Consistent marginals for a spin-½ chain with XXZ, X and Z terms

Each site n ∈ ℤ has a spin ½, with Pauli matrices Xₙ, Yₙ, Zₙ, and

H = Σₙ [XₙXₙ₊₁Zₙ₊₂ + 0.5 (Xₙ + Zₙ)].

Bound the ground-state energy per site, e, by requiring a cluster's density matrix to look translation invariant.

Gaps and percentages come from the printed, rounded numbers, unless stated otherwise.

On sites 1, 2, 3, sharing each term equally among its copies gives

K = X₁X₂Z₃ + (1/6) (X₁ + X₂ + X₃ + Z₁ + Z₂ + Z₃),

whose translates add up to H. The lowest of the 8 levels of K is −1.5378. The lowest is a root of 36λ⁴ − 116λ² + 73. So e ≥ −1.538 (bounds are verified and rounded outwards). Averaged over translations, the true state has the same reduced density matrix (marginal) on sites 1, 2 and on 2, 3, and minimizing ⟨K⟩ under that condition raises the bound to −1.262. To see what matters, each row below requires one more operator to have the same mean on all its copies in the cluster. Each was picked for its gain and simplicity, from up to 13 tried at that step.

operator | copies' means in the previous optimal density matrix | e ≥ | part of the full gain so far | lost if only this row is dropped (from unrounded values)
Xₙ | −0.98, −0.98, −0.16 | −1.361 | 64% | 22%
XₙXₙ₊₁ | 0.74, 0.20 | −1.318 | 80% | 14%
ZₙZₙ₊₁ | 0.63, 0.06 | −1.269 | 97% | 10%
XₙZₙ₊₁ | 0.36, 0.51 | −1.265 | 99% | 2%

The multipliers of these conditions add terms that cancel between translates. Rounded, they give the certificate

K′ = X₁X₂Z₃ + 0.04 X₁ − 0.08 X₂ + 0.54 X₃ + 0.16 Z₁ + 0.18 Z₂ + 0.16 Z₃ + 0.16 X₁X₂ − 0.16 X₂X₃ + 0.1 Z₁Z₂ − 0.1 Z₂Z₃ − 0.06 X₁Z₂ + 0.06 X₂Z₃.

The lowest of the 8 levels of K′ is −1.2750. So e ≥ −1.275. The last row's −1.265 uses the multipliers before rounding, and the full −1.262 uses all the conditions, in separate certificates.

Matrix-product states of bond dimension χ give e ≤ −1.110 (χ = 2), −1.1283 (χ = 4) and −1.1284 (χ = 8 to 32). The best product state found has −1.0842, so the correlation energy is about 0.0442. The table's three lower bounds impose no condition, equal means for the terms of H, and equal marginals. The gap from the third to −1.1284 is given relative to the correlation energy.

cluster | states | no condition | terms of H | marginals | gap | time
1, 2, 3 | 8 | −1.538 | −1.348 | −1.262 | 302% | 0.01 s
1…4 | 16 | −1.320 | −1.206 | −1.173 | 101% | 0.01 s
1…5 | 32 | −1.224 | −1.169 | −1.1346 | 14% | 0.03 s
1…6 | 64 | −1.204 | −1.153 | −1.1301 | 3.8% | 0.1 s
1…7 | 128 | −1.192 | −1.145 | −1.1301 | 3.8% | 2 s

Hence −1.1301 ≤ e ≤ −1.1284. The lower bound comes from the marginals on sites 1…7, by a separate certificate that is not printed. On sites 1…7, operators outside H close 90% of the gap left at −1.145.

uncertified mean | optimum on 3 spins | on 7 | trial state
XₙXₙ₊₁Zₙ₊₂ | −0.749 | −0.457 | −0.453
Xₙ | −0.643 | −0.773 | −0.775
Zₙ | −0.384 | −0.572 | −0.576
XₙXₙ₊₁ | 0.391 | 0.571 | 0.576
ZₙZₙ₊₁ | 0.048 | 0.314 | 0.319
XₙZₙ₊₁ | 0.514 | 0.485 | 0.486

The optimum has entropy under 0.01 bits on sites 1, 2, 3 but 0.55 on 1, 2, a drop that no translation-invariant state can have. On 1…7 the drop is 0.14 bits.

With coefficient g on O = Zₙ, equal marginals within sites 1…6 and freshly optimized trial states with χ ≤ 16 give:

g | e ≥ | e ≤ | product state | gap | ⟨O⟩ at the optimum | in the trial state
0.25 | −0.9952 | −0.9924 | −0.9387 | 5.2% | −0.506 | −0.511
0.5 | −1.1301 | −1.1284 | −1.0842 | 3.8% | −0.573 | −0.576
0.75 | −1.28125 | −1.28037 | −1.24314 | 2.4% | −0.636 | −0.639
1 | −1.44801 | −1.44758 | −1.41421 | 1.3% | −0.697 | −0.698
1.5 | −1.823139 | −1.823048 | −1.788534 | 0.26% | −0.799 | −0.799